Casimir bounds for Ni₇ as a pair of butterflies sharing a wing tip

All 7 sites are Ni²⁺ (s = 1). H = Σ J Sᵢ·Sⱼ over 10 bonds (model values, cm⁻¹):
J = 20 on 1–3, 1–4, 2–3, 2–4, 4–5, 4–6, 5–7, 6–7
J = −4 on 1–2, 5–6
Bound E₀, the lowest of its 2187 energies, by splitting H into solvable pieces.

Bounds are rounded outwards (lower ones down, upper ones up). Gaps, the slack and its shares come from the printed numbers.

If H is a sum of pieces, E₀ is at least the sum of their lowest eigenvalues. S(A) sums the spins on the sites A, so S(A)² = Σ s(s+1) + 2Σ Sᵢ·Sⱼ. Two such spins of sizes a and b, coupled to c (written a ⊗ b → c), have S(A)·S(B) = [c(c+1) − a(a+1) − b(b+1)]/2. Images are under the 8 symmetries generated by (5 6), (1 2) and (1 5)(2 6)(3 7).

Minimizing each bond, E₀ ≥ −2×4×1×1 − 8×20×1×(1 + 1) = −328. That would need S₄·S(1,2,5,6) = −4×2 = −8, below its minimum −5.

A star is a site with some of its neighbours. A linear program shares the couplings among stars:
  20 S₄·S(1,2,5,6) ≥ −20×1×(4 + 1) = −100
  20 S₃·S(1,2) ≥ −20×1×(2 + 1) = −60; likewise S₇·S(5,6)
  −4 S₁·S₂ ≥ −4×1×1 = −4; likewise S₅·S₆
So E₀ ≥ −100 − 2×60 − 2×4 = −228. Triangles such as S(1,2,3)² gain nothing. Bicliques such as S(1,2)·S(3,4) gain nothing.

Any state's mean energy bounds E₀ from above. A collinear state with 3, 4, 7 down satisfies every bond and gives −8×20 − 2×4 = −168. In a coupled state Sᵢ acts as gᵢS(A) (projection theorem), with g = 1 at first. Joining A to B adds the energy K times the product S(A)·S(B), where K = Σ J gᵢgⱼ over the bonds between them:
  Align S(1,2) to 2: g = 1/2, inner bonds −4×1 = −4.
  Align S(5,6) to 2: g = 1/2, inner bonds −4×1 = −4.
  S(1,2) with S₃, 2 ⊗ 1 → 1: product (2 − 6 − 2)/2 = −3, K = 2×20×(1/2) = 20, energy −60; g scales by (6 − 3)/2 = 3/2 and −1/2.
  S(5,6) with S₇, 2 ⊗ 1 → 1: product (2 − 6 − 2)/2 = −3, K = 2×20×(1/2) = 20, energy −60; g scales by (6 − 3)/2 = 3/2 and −1/2.
  S(1,2,3) with S(5,6,7), 1 ⊗ 1 → 2: product (6 − 2 − 2)/2 = 1, K = 0, energy 0; g scales by 1/2 and 1/2.
  S(1,2,3,5,6,7) with S₄, 2 ⊗ 1 → 1: product (2 − 6 − 2)/2 = −3, K = 4×20×(3/8) = 30, energy −90.
So E₀ ≤ −2×4 − 2×60 − 90 = −218, with S = 1.

method | certified E₀ | relative gap to −221.78
10 bonds | ≥ −328.00 | 48%
+ 29 stars | ≥ −228.00 | 2.8%
+ 4 triangles | ≥ −228.00 | 2.8%
+ 2 bicliques | ≥ −228.00 | 2.8%
+ mixtures of S(A)², S(B)², S(A)·S(B) (<0.1 s) | ≥ −228.00 | 2.8%
SDP, ⟨O†O⟩ ≥ 0 for O linear in the spins (7 moments, <0.1 s) | ≥ −336.01 | 52%
SDP, O quadratic (61 moments, <0.1 s) | ≥ −222.11 | 0.15%
collinear | ≤ −168.00 | 24%
coupled | ≤ −218.00 | 1.7%
diagonalization (blocks ≤ 105, <0.1 s) | −221.79 to −221.78 | 0

Uncertified ⟨Sᵢ·Sⱼ⟩, averaged over images, in the ground state (coupled state in brackets): 1.000 (1.000) on 1–2, −1.473 (−1.500) on 1–3, −1.199 (−1.125) on 1–4. The last split's slack, −221.78 + 228 = 6.22, divides among its pieces by how far their means in that state (from unrounded correlations) exceed their minima:
piece | mean | minimum | share with images
20 S₄·S(1,2,5,6) | −95.96 | −100 | 65%
20 S₃·S(1,2) | −58.91 | −60 | 35%
−4 S₁·S₂ | −4 | −4 | 0%

Diagonalization finds S = 1 for the ground state. It puts other total spins, led by 0, above −195.70, so at least 26.08 cm⁻¹ higher.